Contact forces on a line: energy bounds for AAB, AAC and AABC with masses 1 : 3 : 1

Particles on a continuous line, at zero total momentum, have H = Σpᵢ²/2mᵢ − Σgᵢⱼ δ(xᵢ − xⱼ), with ħ = 1, masses m_A = 1, m_B = 3 and m_C = 1, and couplings g_AA = 3, g_AB = 3, g_AC = 2 and g_BC = 2. Like particles are bosons. Bound the bottom E of the spectrum of AAB, AAC and AABC, and test its stability.

Bounds given as decimals are rounded outwards (lower ones down, upper ones up), and decimal values of ε down. Percentages come from the printed numbers.

Pairs. If the kinetic energy is shared out as Σaᵢⱼpᵢⱼ², with pᵢⱼ conjugate to xᵢ − xⱼ, each attractive pair contributes at least −g²/4a. With μ the reduced mass, the naive a = 1/[2μ(N − 1)], for N particles, drops the pairs' overall motion, and Hall and Post's a = (mᵢ + mⱼ)/(2μΣm) does not. Their optimized version also mixes spectators' momenta into each pᵢⱼ (particles are numbered alphabetically). Percentages are gaps to the best upper bound, relative to its size.
For AAB, the attractive pairs AA and AB get a = (1/2, 1/3) and E ≥ −9/2 + 2 × (−27/4) = −18 (50%), or a = (2/5, 8/15) and E ≥ −45/8 + 2 × (−135/32) = −225/16 (17%). With p₁₂ = (p₁ − p₂)/2 and p₁₃ = (p₁ − p₃)/2 − (2/11)p₂, the shares can be a = (0.5541, 0.4795), rounded down, and E ≥ −13.45 (12%).
For AAC, the attractive pairs AA and AC get a = (1/2, 1/2) and E ≥ −9/2 + 2 × (−2) = −17/2 (53%), or a = (2/3, 2/3) and E ≥ −27/8 + 2 × (−3/2) = −51/8 (15%). With p₁₂ = (p₁ − p₂)/2 and p₁₃ = (p₁ − p₃)/2 + (1/10)p₂, the shares can be a = (0.8125, 0.5859), rounded down, and E ≥ −6.183 (12%).
For AABC, the attractive pairs AA, AB, AC and BC get a = (1/3, 2/9, 1/3, 2/9) and E ≥ −27/4 + 2 × (−81/8) + 2 × (−3) − 9/2 = −75/2 (86%), or a = (1/3, 4/9, 1/3, 4/9) and E ≥ −27/4 + 2 × (−81/16) + 2 × (−3) − 9/4 = −201/8 (25%). With p₁₂ = (p₁ − p₂)/2, p₁₃ = (p₁ − p₃)/2 − (2/11)(p₂ + p₄), p₁₄ = (p₁ − p₄)/2 + (2/19)(p₂ + p₃) and p₃₄ = (p₃ − p₄)/2 + (4/15)(p₁ + p₂), the shares can be a = (0.4900, 0.4274, 0.3610, 0.3156), rounded down, and E ≥ −23.83 (18%).

Orderings. Cut space into the orderings of the particles, and split each contact's g into shares y and y′ for the two orderings that meet there. In one ordering, give the particles numbers u that step up by y from left to right. Completing the squares |∂ᵢΨ + 2mᵢuᵢΨ|², with Σmu shifted to 0, absorbs those shares and leaves the energy ε = −2[Σmu² − (Σmu)²/Σm], so E ≥ min ε. One choice is y = g/2. Another is Barta's, 2mᵢuᵢ = −∂ᵢ ln ψ for ψ = exp(−Σκᵢⱼ|xᵢ − xⱼ|) with κ = μg, and then ε is ψ's local energy. Mirror images are counted together.
For AAB, κ = 3/2 (AA) and 9/4 (AB).
ordering | ε for y = g/2 | 2mu from ψ | its ε
AAB | −72/5 | −15/4, −3/4, 9/2 | −171/16
ABA | −9 | −15/4, 0, 15/4 | −225/16
Halving is limited by AAB, where u = (0, 3/2, 3) and E ≥ −2[117/4 − (21/2)²/5] = −72/5 (20%). Barta's choice is limited by ABA, and gives E ≥ −225/16 (17%).
For AAC, κ = 3/2 (AA) and 1 (AC).
ordering | ε for y = g/2 | 2mu from ψ | its ε
AAC | −19/3 | −5/2, 1/2, 2 | −21/4
ACA | −4 | −5/2, 0, 5/2 | −25/4
Halving is limited by AAC, where u = (0, 3/2, 5/2) and E ≥ −2[17/2 − 4²/3] = −19/3 (14%). Barta's choice is limited by ACA, and gives E ≥ −25/4 (13%).
For AABC, κ = 3/2 (AA), 9/4 (AB), 1 (AC) and 3/2 (BC).
ordering | ε for y = g/2 | 2mu from ψ | its ε
AABC | −245/12 | −19/4, −7/4, 3, 7/2 | −327/16
AACB | −245/12 | −19/4, −7/4, 1/2, 6 | −303/16
ABAC | −233/12 | −19/4, −3/2, 11/4, 7/2 | −345/16
ABCA | −55/4 | −19/4, −3/2, 3/2, 19/4 | −385/16
ACAB | −91/4 | −19/4, −3/2, 1/4, 6 | −295/16
BAAC | −365/12 | −6, −1/4, 11/4, 7/2 | −255/16
Halving is limited by BAAC, where u = (0, 3/2, 3, 4) and E ≥ −2[109/4 − (17/2)²/6] = −365/12 (51%). Barta's choice is limited by ABCA, and gives E ≥ −385/16 (20%).

Best shares. Maximizing min ε, with y + y′ ≥ g at each contact, is a convex problem, whose solution is rounded here. The last column compares its multipliers with the orderings' probabilities in the best one-term trial state, each rounded so that they add up to 1. For AAB:
ordering | y | ε | probability
AAB | 1.5, 1.267 | −12.014 | 0.589 / 0.612
ABA | 1.733, 1.733 | −12.014 | 0.411 / 0.388
So E ≥ −12.014 (0.27%, 0.05 s).
For AAC:
ordering | y | ε | probability
AAC | 1.5, 0.822 | −5.545 | 0.692 / 0.704
ACA | 1.178, 1.178 | −5.551 | 0.308 / 0.296
So E ≥ −5.551, and with six decimals in y, E ≥ −5.5468 (0.099%, <0.01 s).
For AABC:
ordering | y | ε | probability
AABC | 1.5, 1.395, 1.176 | −20.19 | 0.214 / 0.210
AACB | 1.5, 1.151, 0.824 | −20.19 | 0.116 / 0.120
ABAC | 1.878, 1.605, 0.533 | −20.19 | 0.223 / 0.217
ABCA | 1.854, 1, 1.467 | −20.18 | 0.186 / 0.170
ACAB | 1.484, 0.849, 1.146 | −20.19 | 0.119 / 0.124
BAAC | 1.122, 1.5, 0.516 | −20.18 | 0.142 / 0.159
So E ≥ −20.19, and with six decimals in y, E ≥ −20.185 (0.25%, 0.03 s).

Upper bounds. The state exp(−Σ c × gap between neighbours) is continuous if each rate c depends only on the two groups that the gap separates, and an ordering then has weight Π1/c, as does its mirror image.
For AAB, ψ has c = 15/4 (A|AB) and 9/2 (B|AA), and the weighted mean of its ε gives E ≤ −765/64. Rates (3.7, 4.7) give −11.973, and a sum of six such terms gives −11.982 (0.1 s).
For AAC, ψ has c = 5/2 (A|AC) and 2 (C|AA), and the weighted mean of its ε gives E ≤ −155/28. Rates (2.5, 2.1) give −5.5387, and a sum of six such terms gives −5.5413 (0.1 s).
For AABC, ψ has c = 19/4 (A|ABC), 6 (B|AAC), 7/2 (C|AAB), 13/2 (AA|BC) and 25/4 (AB|AC), and the weighted mean of its ε gives E ≤ −20.05. Rates (4.6, 6.3, 3.6, 6.5, 6.3) give −20.108, and a sum of six such terms gives −20.134 (2.6 s).

Result. The same method bounds the fragments, whose energies are the break-up thresholds. For AAB, −12.014 ≤ E ≤ −11.982. The thresholds obey E(AB) ≥ −27/8 and E(AA) ≥ −9/4, so AAB is stable by at least 8.6. For AAC, −5.5468 ≤ E ≤ −5.5413. The thresholds obey E(AA) ≥ −9/4 and E(AC) ≥ −1, so AAC is stable by at least 3.2. For AABC, −20.185 ≤ E ≤ −20.134. The thresholds obey E(AAB) ≥ −12.014, E(ABC) ≥ −7.568, E(AAC) ≥ −5.547 and E(AC) + E(AB) ≥ −4.375, and the rest are no lower than the last, so AABC is stable by at least 8.1.